Error bounds on the spin population of Mg in MgGa

MgGa has a bond of 2.89 Å, with z pointing from Mg to Ga. Ĥ is the Coulomb Hamiltonian of 5 electrons (38 more are frozen) in 8 orbitals: 10σ² 11σ² 5π¹ of Hartree–Fock (ROHF) in cc-pVTZ, and the 5 virtual combinations closest to the ANO-RCC-MB space. Its rounded integrals define a finite-basis problem, not the continuum one. Energies are in mEh, with totals counted from E(ROHF) = −2122.869 Eh. The spin-averaged Fock levels are 10σ −443 (80% on Ga), 11σ −251 (71% on Mg), 5π −71/27, 12σ 24 (54% on Mg), 6π 94/108 and 13σ 219 (55% on Mg). Percentages are uncertified weights of orbitals on atoms and, below, of vectors in excitations i → a of the ROHF determinant (only the largest are listed).

ψ is the lowest of 252 ²B₁ states (in C₂v), and A is the spin population of Mg, n↑ − n↓ on that atom for the largest S_z. Operators are projected on these states. Atomic orbitals are the valence ANO-RCC-MB functions, projected on the active orbitals and Löwdin-orthogonalized. Enclose ⟨A⟩ in ψ from the means E, a and standard deviations σ, Δ of Ĥ, A in trial states φ: configuration interaction truncated by excitation rank. A sharp floor under the second level may be used. Bounds are rounded outwards. Widths are taken from the printed bounds; other table entries, intermediate steps and diagnostics use unrounded values.

As an exception, ratios quoted in the text come from the printed numbers. Bounds on sin θ are rounded up, and the worst-case cos θ down.

The one-electron matrix of n↑ has the rounded eigenvalues 0 (×4), 1 (×4). Filling the unrounded ones from either end with 3 up spins and 2 down spins gives A₋ = −2 ≤ A ≤ A₊ = 3. The determinant's Δ² = 0.515² is 42% 5π → 6π, 28% 11σ → 12σ and 22% 10σ → 13σ, and its σ² = 152² is 13% 11σ² → 12σ², 13% 11σ² → 6π² and 11% 10σ 11σ → 5π 6π. The second ²B₁ level (39% 11σ → 12σ), rounded down, is β = 27. A verified Cholesky factorization of Ĥ − β plus a rank-one term proves that only ψ lies below it (this step needs the whole matrix, and is not timed below).

Write ψ = φ cos θ + χ sin θ, with χ ⊥ φ. Any admixture of levels above β adds to the spread of φ's energy, so (Temple, Eckart) tan θ ≤ σ/(β − E), which for CISD is 46.66/(27 + 48.8): at worst, sin θ = 0.525 and cos θ = 0.8511. If B ⪰ 0 has mean b in φ, Cauchy–Schwarz gives ⟨B⟩ ≥ ⟨ψ|B|φ⟩²/b ≥ (b cos θ − Δ sin θ)²/b for a positive bracket (Weinhold). Here a = 0.139 and Δ = 0.5603. For B = A + 2 the bracket is 2.139×0.8511 − 0.5603×0.525 = 1.526, so ⟨A⟩ ≥ −2 + 1.526²/2.139 ≈ −1.0. For B = 3 − A the bracket is 2.861×0.8511 − 0.5603×0.525 = 2.141, so ⟨A⟩ ≤ 3 − 2.141²/2.861 ≈ 1.40.

The same steps for each trial state, with the milliseconds taken to find it, give:
φ | dimension | ms | E | σ | a | Δ | sin θ ≤ | lower | upper
ROHF | 1 | <0.1 | 0.0 | 152 | 0.126 | 0.515 | 0.985 | A₋ | A₊
CIS | 10 | 0.2 | −1.1 | 151 | 0.080 | 0.494 | 0.984 | A₋ | A₊
CISD | 60 | 0.5 | −48.8 | 46.7 | 0.139 | 0.560 | 0.525 | −0.91 | 1.40
CISDT | 154 | 2 | −49.7 | 40.7 | 0.149 | 0.571 | 0.469 | −0.77 | 1.23
CISDTQ | 233 | 4 | −51.5 | 3.74 | 0.153 | 0.574 | 0.0476 | 0.09 | 0.22

Every interval contains the ROHF value, 0.126, so the direction of the correlation shift is not decided. ⟨A⟩ is positive, as CISDTQ is the first to prove. The width at CISDTQ is 4.8 times 0.0273, the distance from ROHF's 0.1264 to the uncertified true 0.1537.

Diagonalization (uncertified) gives E₀ = −51.52 and ⟨A⟩ = 0.1537, and locates the slack. For some of the trial states, the table compares the bound on sin θ that an exact E₀ would allow with the true value, and then shows what the error χ is made of and how much it changes ⟨A⟩:
φ | E − E₀ | Eckart's √((E − E₀)/(β − E₀)) | true sin θ | χ | cosine of χ and (A − a)φ | linear term, sin 2θ ⟨χ, Aφ⟩ | ⟨A⟩ − a
CISD | 2.7 | 0.19 | 0.066 | 46% quadruples | 0.18 | 0.013 | 0.015
CISDT | 1.8 | 0.16 | 0.047 | 91% quadruples | 0.085 | 0.0046 | 0.0049
CISDTQ | 0.014 | 0.014 | 0.0038 | 94% 5-fold excitations | 0.084 | 0.00037 | 0.00038

At CISDT, the bound on sin θ is 10 times the truth: it allows for an error only 78.5 above E₀, while the root-mean-square excitation is 863. For CISDT, (A − a)φ is 87% singles and χ mainly quadruples, and taking the two as parallel overstates the linear term 12-fold.

With CISDTQ's sin θ ≤ 0.0476, other observables are bounded too:
observable | range | ROHF | a | Δ | lower | upper
dipole moment μ_z, Σqz over all charges q, about the centre of nuclear charge (in D) | [−37, 53.5] | −1.2 | −0.5 | 9.12 | −1.5 | 0.5
valence s population of Ga, the number of electrons in that atomic orbital | [0, 2] | 1.79 | 1.72 | 0.534 | 1.66 | 1.77

Varying Mg–Ga, with new orbitals, CISDTQ gives:
Mg–Ga | β − E | σ | sin θ ≤ | range | a | Δ | lower | upper
2.50 Å | 81 | 4.56 | 0.0563 | [−2, 3] | 0.22 | 0.675 | 0.14 | 0.31
2.89 Å | 79 | 3.74 | 0.0476 | [−2, 3] | 0.15 | 0.574 | 0.09 | 0.22
3.40 Å | 78 | 2.12 | 0.0274 | [−2, 3] | 0.061 | 0.394 | 0.038 | 0.085
3.90 Å | 84 | 0.987 | 0.0117 | [−2, 3] | 0.019 | 0.244 | 0.012 | 0.025
4.60 Å | 95 | 0.366 | 0.00385 | [−2, 3] | 0.0036 | 0.124 | 0.0025 | 0.0046